Contact forces on a line: energy bounds for AAABC with masses 4 : 6 : 3

Particles on a continuous line, at zero total momentum, have H = Σpᵢ²/2mᵢ − Σgᵢⱼ δ(xᵢ − xⱼ), with ħ = 1, masses m_A = 4, m_B = 6 and m_C = 3, and couplings g_AA = 1, g_AB = 3, g_AC = 0 and g_BC = 3. Like particles are bosons. Bound the bottom E of the spectrum of AAABC, and test its stability.

Bounds given as decimals are rounded outwards (lower ones down, upper ones up), and decimal values of ε down. Percentages come from the printed numbers.

Pairs. If the kinetic energy is shared out as Σaᵢⱼpᵢⱼ², with pᵢⱼ conjugate to xᵢ − xⱼ, each attractive pair contributes at least −g²/4a. With μ the reduced mass, the naive a = 1/(8μ) drops the pairs' overall motion, and Hall and Post's a = (mᵢ + mⱼ)/(2μΣm) does not. Their optimized version also mixes spectators' momenta into each pᵢⱼ (particles are numbered alphabetically). Percentages are gaps to the best upper bound, relative to its size.
The attractive pairs AA, AB and BC get a = (1/16, 5/96, 1/16) and E ≥ 3 × (−4) + 3 × (−216/5) − 36 = −888/5 (199%), or a = (2/21, 25/252, 3/28) and E ≥ 3 × (−21/8) + 3 × (−567/25) − 21 ≥ −96.92 (63%). With p₁₂ = (p₁ − p₂)/2, p₁₄ = (p₁ − p₄)/2 − (13/59)(p₂ + p₃) − (15/59)p₅ and p₄₅ = (p₄ − p₅)/2 + (97/252)(p₁ + p₂ + p₃), the shares can be a = (0.062481, 0.15058, 0.22269), rounded down, and E ≥ −66.94 (13%).

Orderings. Cut space into the orderings of the particles, and split each contact's g into shares y and y′ for the two orderings that meet there. In one ordering, give the particles numbers u that step up by y from left to right. Completing the squares |∂ᵢΨ + 2mᵢuᵢΨ|², with Σmu shifted to 0, absorbs those shares and leaves the energy ε = −2[Σmu² − (Σmu)²/Σm], so E ≥ min ε. One choice is y = g/2. Another is Barta's, 2mᵢuᵢ = −∂ᵢ ln ψ for ψ = exp(−Σκᵢⱼ|xᵢ − xⱼ|) with κ = μg, and then ε is ψ's local energy. Mirror images are counted together.
Here κ = 2 (AA), 36/5 (AB), 0 (AC) and 6 (BC).
ordering | ε for y = g/2 | 2mu from ψ | its ε
AAABC | −541/7 | −56/5, −36/5, −16/5, 78/5, 6 | −1243/25
AAACB | −253/7 | −56/5, −36/5, −16/5, −6, 138/5 | −2323/25
AABAC | −241/3 | −56/5, −36/5, 6/5, 56/5, 6 | −1099/25
AABCA | −241/3 | −56/5, −36/5, 6/5, 6, 56/5 | −1099/25
AACAB | −73/3 | −56/5, −36/5, −6, −16/5, 138/5 | −2323/25
AACBA | −1399/21 | −56/5, −36/5, −6, 66/5, 56/5 | −1459/25
ABAAC | −220/3 | −56/5, −66/5, 36/5, 56/5, 6 | −1459/25
ABACA | −57 | −56/5, −66/5, 36/5, 6, 56/5 | −1459/25
ACAAB | −94/3 | −56/5, −6, −36/5, −16/5, 138/5 | −2323/25
BAAAC | −43 | −138/5, 16/5, 36/5, 56/5, 6 | −2323/25
Halving is limited by AABAC, where u = (0, 1/2, 2, 7/2, 7/2) and E ≥ −2[443/4 − (77/2)²/21] = −241/3 (35%). Barta's choice is limited by AAACB, and gives E ≥ −2323/25 (57%).

Best shares. Maximizing min ε, with y + y′ ≥ g at each contact, is a convex problem, whose solution is rounded here. The last column compares its multipliers with the orderings' probabilities in the best one-term trial state, each rounded so that they add up to 1.
ordering | y | ε | probability
AAABC | 0.5, 0.5, 1.68, 0.43 | −60.27 | 0.137 / 0.152
AAACB | 0.5, 0.5, −0.51, 2.57 | −60.27 | 0.060 / 0.046
AABAC | 0.5, 1.34, 1.32, −0.27 | −60.26 | 0.166 / 0.186
AABCA | 0.5, 1.24, 1.16, 0.27 | −60.25 | 0.100 / 0.113
AACAB | 0.5, −0.08, 0.51, 2.11 | −60.31 | 0.053 / 0.043
AACBA | 0.5, −0.11, 1.84, 0.89 | −60.21 | 0.084 / 0.085
ABAAC | 0.98, 1.66, 0.5, −0.31 | −60.36 | 0.153 / 0.155
ABACA | 0.91, 1.76, 0.11, 0.31 | −60.47 | 0.090 / 0.095
ACAAB | 0.32, 0.08, 0.5, 2.09 | −60.35 | 0.057 / 0.047
BAAAC | 2.02, 0.5, 0.5, −0.32 | −60.16 | 0.100 / 0.078
So E ≥ −60.47, and with six decimals in y, E ≥ −60.29 (1.6%, 0.1 s).

Upper bounds. The state exp(−Σ c × gap between neighbours) is continuous if each rate c depends only on the two groups that the gap separates, and an ordering then has weight Π1/c, as does its mirror image.
Barta's ψ has c = 56/5 (A|AABC), 138/5 (B|AAAC), 6 (C|AAAB), 92/5 (AA|ABC), 122/5 (AB|AAC), 86/5 (AC|AAB) and 108/5 (BC|AAA), and the weighted mean of its ε gives E ≤ −58.04. Rates (12, 24, 7.3, 20, 24, 18, 22) give −58.96, and a sum of six such terms gives −59.34 (4.2 s).

Result. The same method bounds the fragments, whose energies are the break-up thresholds. For the whole cluster, −60.29 ≤ E ≤ −59.34. The thresholds obey E(AAAB) ≥ −49.70, E(AABC) ≥ −37.27, E(AAB) + E(AC) ≥ −27.07 and E(ABC) + E(AA) ≥ −21.51, and the rest are no lower than the last, so AAABC is stable by at least 9.6.